Free energy of the Ising ferromagnet on a three-dimensional net with coordination 3, 5 and 6

The infinite net has sites A, B, C and D in each cell (x,y,z). The bonds are A–C, A–C(1,0,0), A–C(0,−1,0), A–D, A–D(1,0,−1), B–C, B–D, B–D(0,0,−1), C–D, C–D(0,0,−1) and their translates, where a bare letter means cell 0. Each site has a spin + or −, and δᵢⱼ is 1 for equal spins and 0 otherwise. The Boltzmann weight has a factor (3/2)^δᵢⱼ for each bond. Up to a shift of the energy's zero, that is H = −ΣJσᵢσⱼ with βJ = 0.203. Z sums these weights on a box of N sites with free boundaries. Bound p = lim (ln Z)/N, which is −βf per site.

Bounds are rounded outwards (lower ones down, upper ones up). Gaps and percentages come from the printed numbers.

Give the states +, − independent probabilities (2/7, 5/7) on A, C and D; (3/8, 5/8) on B. By Gibbs–Bogoliubov, p is at least any state's entropy plus its mean log weight, here 0.6141 + 1.4509 ln(3/2), so p ≥ 1.2023.

Order the sites by z, then y, then x, then letter, and write the weight as a product of one factor W per site, which depends on that site and on a few earlier ones, its shield. Summing over the last site turns its W into a number R(shield), and so on backwards, so each site multiplies Z by between min R and max R. Moving a positive factor from some sites in one W to their translates in another leaves p unchanged, and can make R more even. Each site is numbered 0, and its shield 1, 2, … is the first k of its list, but always includes those before the semicolon, with which it interacts.
A: C(0,−1,0), D(1,0,−1); D(0,0,−1), A(−1,0,0), D(1,1,−1), D(2,0,−1), D(2,1,−1), C(1,−1,0), D(−1,0,0), D(0,1,−1)
B: D(0,0,−1); A, A(−1,0,0), D(1,1,−1), D(−1,0,0), D(0,1,−1), D(−1,−1,0), D(0,−1,0), D(2,1,−1), D(1,2,−1)
C: B, A, A(−1,0,0), D(0,0,−1); D(1,1,−1), D(0,1,−1), D(−1,0,0), D(1,2,−1), D(−1,−1,0), D(2,1,−1)
D: C, B, A; D(−1,0,0), D(−1,−1,0), D(0,−1,0), D(1,0,−1), D(1,1,−1), D(−2,−1,0), D(1,−1,0)
Shield states are listed up to reversing all spins.

With nothing moved, only the sites that interact with site 0 matter.
A: W = (3/2)^(δ₀₁ + δ₀₂), so R(++) = 9/4 + 1 = 13/4, R(+−) = 2×3/2 = 3.
B: W = (3/2)^δ₀₁, and R = 3/2 + 1 = 5/2 always.
C: W = (3/2)^(δ₀₁ + δ₀₂ + δ₀₃ + δ₀₄), so R(++++) = 81/16 + 1 = 97/16, R(++−−) = R(+−+−) = R(+−−+) = 2×9/4 = 9/2, and otherwise R = 39/8.
D: W = (3/2)^(δ₀₁ + δ₀₂ + δ₀₃), so R(+++) = 27/8 + 1 = 35/8, R(++−) = R(+−+) = R(+−−) = 9/4 + 3/2 = 15/4.
Hence 3 × 5/2 × 9/2 × 15/4 ≤ e^(4p) ≤ 13/4 × 5/2 × 97/16 × 35/8, and 1.210 ≤ p ≤ 1.344.

At k = 1, move factors from 3,4 of C to 0,2 of A and 1,4 of C to 0,1 of B.
A: W = (3/2)^(δ₀₁ + δ₀₂) · (10/9)^δ₀₂, so R(++) = 5/2 + 1 = 7/2, R(+−) = 3/2 + 5/3 = 19/6.
B: W = (3/2)^δ₀₁ · (9/8)^δ₀₁, and R = 27/16 + 1 = 43/16 always.
C: W = (3/2)^(δ₀₁ + δ₀₂ + δ₀₃ + δ₀₄) · (9/10)^δ₃₄ · (8/9)^δ₁₄, so R(++++) = 97/20, R(+++−) = 27/8 + 3/2 = 39/8, R(++−+) = 13/3, R(++−−) = 81/20, R(+−++) = 27/10 + 6/5 = 39/10, R(+−+−) = 9/2, R(+−−+) = 4, R(+−−−) = 351/80.
D: W = (3/2)^(δ₀₁ + δ₀₂ + δ₀₃), so R(+++) = 27/8 + 1 = 35/8, R(++−) = R(+−+) = R(+−−) = 9/4 + 3/2 = 15/4.
Hence 19/6 × 43/16 × 39/10 × 15/4 ≤ e^(4p) ≤ 7/2 × 43/16 × 39/8 × 35/8, and 1.206 ≤ p ≤ 1.326.

At k = 2, move factors from 3,4 of C to 0,2 of A; 1,2 of C to 0,2 of B; 1,4 of C to 0,1 of B; 2,3 of D to 0,2 of B; 1,2 of D to 0,1 of C and 1,3 of D to 0,2 of C.
A: W = (3/2)^(δ₀₁ + δ₀₂) · (14/13)^δ₀₂, so R(++) = 63/26 + 1 = 89/26, R(+−) = 3/2 + 21/13 = 81/26.
B: W = (3/2)^δ₀₁ · (10/9)^δ₀₂ · (13/11)^δ₀₁ · (13/12)^δ₀₂, so R(++) = 845/396 + 1 = 1241/396, R(+−) = 39/22 + 65/54 = 884/297.
C: W = (3/2)^(δ₀₁ + δ₀₂ + δ₀₃ + δ₀₄) · (13/14)^δ₃₄ · (9/10)^δ₁₂ · (11/13)^δ₁₄ · (13/12)^(δ₀₁ + δ₀₂), so R(++++) = 4.909, R(+++−) = 3.565 + 1.350 = 4.915, R(++−+) = 4.159, R(++−−) = 2.207 + 1.880 = 4.087, R(+−++) = 4.150, R(+−+−) = 4.875, R(+−−+) = 4.125, R(+−−−) = 4.904.
D: W = (3/2)^(δ₀₁ + δ₀₂ + δ₀₃) · (12/13)^(δ₁₂ + δ₁₃ + δ₂₃), so R(+++) = 2.6545 + 0.7865 = 3.441, R(++−) = R(+−+) = R(+−−) = 2.077 + 1.385 = 3.462.
Hence, rounding outwards, 81/26 × 884/297 × 4.087 × 3.441 ≤ e^(4p) ≤ 89/26 × 1241/396 × 4.915 × 3.462, and 1.217 ≤ p ≤ 1.302.

Next, arbitrary moved factors are optimized for each side separately, the lower one by a local search. The upper bound is then the Markov entropy decomposition, which replaces the entropy per site by that of a site given its shield. Gaps are relative to Δ = p − 1.2000, the gain over uniformly random states, which is 0.0609 at the midpoint of the best bounds.
k | shield states | p ≥ | p ≤ | gap/Δ | time
1 | 15 | 1.222 | 1.315 | 153% | 0.2 s
2 | 16 | 1.228 | 1.301 | 120% | 0.2 s
3 | 20 | 1.240 | 1.291 | 84% | 0.2 s
4 | 32 | 1.247 | 1.280 | 54% | 0.2 s
6 | 128 | 1.254 | 1.270 | 26% | 0.4 s
8 | 512 | 1.2576 | 1.2641 | 11% | 1 s
10 | 2,048 | 1.2584 | 1.2634 | 8.2% | 11 s

The Bethe approximation, 1.2510, lies 12% of Δ below the best lower bound. At k = 8, the upper bound is 1.344 with nothing moved, no better with one-site factors, 1.2653 with pairs, no better with triples and 1.2641 with four-site factors, as with all factors.

The local distribution that attains the k = 10 upper bound has, uncertified, ⟨δᵢⱼ⟩ = 0.643, against 0.580 in the product state. With the weight (3/2)^(δᵢⱼ) changed to w^(δᵢⱼ), w = 15/11 gives p ≤ 1.1157 and w = 33/20 gives p ≤ 1.4234. As p is convex in ln w, with slope (5/2)⟨δᵢⱼ⟩, chords to p ≥ 1.2584 prove 0.598 ≤ ⟨δᵢⱼ⟩ ≤ 0.693, averaged over bonds. For the entropy s = p − (5/2)⟨δᵢⱼ⟩ ln(3/2) that means 0.55 ≤ s ≤ 0.66, out of ln 2 = 0.693.